Shooting with a truncated series for a Coulomb-plus-quadratic potential in three dimensions

(a) A particle in three dimensions has H = −∇² + V with V = r²/10 − 6/r (ħ²/2m = 1). E₀ is its lowest energy with angular momentum ℓ = 1. Enclose E₀ with a few terms of a Taylor series.
(b) As in (a), with V = r²/5 − 6/r.
(c) As in (a), with V = 2r² − 6/r.

Bounds are rounded outwards (lower ones down, upper ones up). Gaps and percentages come from the rounded numbers as printed.

(a) Writing ψ = rYf(r), with Y a spherical harmonic, makes f a radial function in 5 dimensions, with ∇²f = f″ + 4f′/r and weight r⁴.

Solve (H − E)Pφ = 0 by a series P = Σcₙrⁿ with c₀ = 1, and cut it off, leaving (H − E)Pφ = Rφ. If P > 0 and R ≥ 0, Barta's inequality gives E₀ ≥ E. If R ≤ 0 up to a first zero of P, then Pφ cut off there is a trial state, and E₀ ≤ E.

With E = −21/10 and φ = e^(−2r), n(n + 3)cₙ = (4n − 2)cₙ₋₁ − (19/10)cₙ₋₂ + (1/10)cₙ₋₄. So c₁ = 2/4 = 1/2 and c₂ = (3 − 19/10)/10 = 11/100. Stopping there,
  P = 11r²/100 + r/2 + 1 > 0
  R = 11r⁴/1000 + r³/20 − 109r²/1000 + 3r/20 = r(r − 3/2)²(11r/1000 + 1/15) + 49r³/3000 + 53r²/800 ≥ 0
so E₀ ≥ −21/10 = −2.1.

With E = −9/5 and φ = e^(−3r/2), n(n + 3)cₙ = (3n − 3)cₙ₋₁ − (9/20)cₙ₋₂ + (1/10)cₙ₋₄. So c₁ = 0/4 = 0 and c₂ = (−9/20)/10 = −9/200. Stopping there,
  P(6) = 1 − 81/50 < 0
  −R = 9r⁴/2000 − 481r²/4000 + 27r/100 = r(r − 3)²(9r/2000 + 27/1000) + r²/800 + 27r/1000 ≥ 0 up to r = 6
so E₀ ≤ −9/5 = −1.8.

With E = −19/10 and φ = e^(−2r), n(n + 3)cₙ = (4n − 2)cₙ₋₁ − (21/10)cₙ₋₂ + (1/10)cₙ₋₄. So c₁ = 2/4 = 1/2, c₂ = (3 − 21/10)/10 = 9/100, c₃ = (9/10 − 21/20)/18 = −1/120 and c₄ = (−7/60 − 189/1000 + 1/10)/28 = −617/84000. Stopping there,
  P(7) = 1 + 7/2 + 441/100 − 343/120 − 211631/12000 < 0
  −R = 617r⁶/840000 + r⁵/1200 − 977r⁴/40000 + 453r³/7000 = r³(r − 3)²(617r/840000 + 2201/420000) + 57r⁴/140000 + 351r³/20000 ≥ 0 up to r = 7
so E₀ ≤ −19/10 = −1.9.

So −2.100 ≤ E₀ ≤ −1.900, a gap of 7.3% of the kinetic energy (2.73). Numerically (uncertified) E₀ ≈ −1.9617. On the same scale the lower bound misses it by 5.1%, and the upper bounds −1.800 and −1.900 by 5.9% and 2.3%.

(b) With E = −2 and φ = e^(−2r), n(n + 3)cₙ = (4n − 2)cₙ₋₁ − 2cₙ₋₂ + (1/5)cₙ₋₄. So c₁ = 2/4 = 1/2 and c₂ = (3 − 2)/10 = 1/10. Stopping there,
  P = r²/10 + r/2 + 1 > 0
  R = r⁴/50 + r³/10 ≥ 0
so E₀ ≥ −2.

With E = −8/5 and φ = e^(−r), n(n + 3)cₙ = (2n − 4)cₙ₋₁ + (3/5)cₙ₋₂ + (1/5)cₙ₋₄. So c₁ = (−2)/4 = −1/2 and c₂ = (3/5)/10 = 3/50. Stopping there,
  P(4) = 1 − 2 + 24/25 < 0
  −R = −3r⁴/250 + r³/10 − 59r²/250 + 9r/50 = r(r − 5/3)²(3/50 − 3r/250) + r(1/75 − r/375) ≥ 0 up to r = 4
so E₀ ≤ −8/5 = −1.6.

With E = −5/3 and φ = e^(−2r), n(n + 3)cₙ = (4n − 2)cₙ₋₁ − (7/3)cₙ₋₂ + (1/5)cₙ₋₄. So c₁ = 2/4 = 1/2, c₂ = (3 − 7/3)/10 = 1/15, c₃ = (2/3 − 7/6)/18 = −1/36 and c₄ = (−7/18 − 7/45 + 1/5)/28 = −31/2520. Stopping there,
  P(5) = 1 + 5/2 + 5/3 − 125/36 − 3875/504 < 0
  −R = 31r⁶/12600 + r⁵/180 − 227r⁴/5400 + 107r³/1890 = (31/12600)r⁴(r − 2)² + (97/6300)r³(r − 5/3)² + r³(157/11340 − r/1800) ≥ 0 up to r = 5
so E₀ ≤ −5/3 < −1.666.

So −2.000 ≤ E₀ ≤ −1.666, a gap of 11% of the kinetic energy (3.07). Numerically (uncertified) E₀ ≈ −1.7221. On the same scale the lower bound misses it by 9.1%, and the upper bounds −1.600 and −1.666 by 4.0% and 1.8%.

(c) With E = 0 and φ = e^(−3r), n(n + 3)cₙ = 6ncₙ₋₁ − 9cₙ₋₂ + 2cₙ₋₄. So c₁ = 6/4 = 3/2 and c₂ = (18 − 9)/10 = 9/10. Stopping there,
  P = 9r²/10 + 3r/2 + 1 > 0
  R = 9r⁴/5 + 3r³ − 61r²/10 + 27r/10 = r(r − 2/3)²(9r/5 + 27/5) + 3r²/10 + 3r/10 ≥ 0
so E₀ ≥ 0.

With E = 1/2 and φ = e^(−2r), n(n + 3)cₙ = (4n − 2)cₙ₋₁ − (9/2)cₙ₋₂ + 2cₙ₋₄. So c₁ = 2/4 = 1/2, c₂ = (3 − 9/2)/10 = −3/20, c₃ = (−3/2 − 9/4)/18 = −5/24, c₄ = (−35/12 + 27/40 + 2)/28 = −29/3360 and c₅ = (−87/560 + 15/16 + 1)/40 = 499/11200. Stopping there,
  P = 499r⁵/11200 − 29r⁴/3360 − 5r³/24 − 3r²/20 + r/2 + 1 = (r − 2)²(499r³/11200 + 407r²/2400 + 817r/2800 + 1/4) + 373r²/4200 + 233r/700 > 0
  R = 499r⁷/5600 − 29r⁶/1680 − 41473r⁵/67200 + 8053r⁴/11200 = (499/5600)r⁵(r − 3/2)² + (4201/16800)r⁴(r − 5/3)² + 1601r⁵/100800 + 7381r⁴/302400 ≥ 0
so E₀ ≥ 1/2 = 0.5.

With E = 3/2 and φ = e^(−5r/2), n(n + 3)cₙ = (5n − 1)cₙ₋₁ − (31/4)cₙ₋₂ + 2cₙ₋₄. So c₁ = 4/4 = 1, c₂ = (9 − 31/4)/10 = 1/8 and c₃ = (7/4 − 31/4)/18 = −1/3. Stopping there,
  P(3) = 1 + 3 + 9/8 − 9 < 0
  −R = 2r⁵/3 − r⁴/4 − 55r³/12 + 509r²/96 = (2/3)r³(r − 3/2)² + (7/4)r²(r − 73/42)² + 31r²/2016 ≥ 0 up to r = 3
so E₀ ≤ 3/2 = 1.5.

With E = 6/5 and φ = e^(−3r), n(n + 3)cₙ = 6ncₙ₋₁ − (51/5)cₙ₋₂ + 2cₙ₋₄. So c₁ = 6/4 = 3/2, c₂ = (18 − 51/5)/10 = 39/50, c₃ = (351/25 − 153/10)/18 = −7/100 and c₄ = (−42/25 − 1989/250 + 2)/28 = −1909/7000. Stopping there,
  P(3) = 1 + 9/2 + 351/50 − 189/100 − 154629/7000 < 0
  −R = 1909r⁶/3500 + 7r⁵/50 − 151959r⁴/35000 + 3909r³/875 = r³(r − 5/3)²(1909r/3500 + 503/525) + r³(r − 4/3)² + 373r⁴/105000 + 668r³/23625 ≥ 0 up to r = 3
so E₀ ≤ 6/5 = 1.2.

So 0.50 ≤ E₀ ≤ 1.20, a gap of 12% of the kinetic energy (5.80). Numerically (uncertified) E₀ ≈ 0.908. On the same scale the lower bounds 0.00 and 0.50 miss it by 16% and 7.0%, and the upper bounds 1.50 and 1.20 by 10% and 5.0%.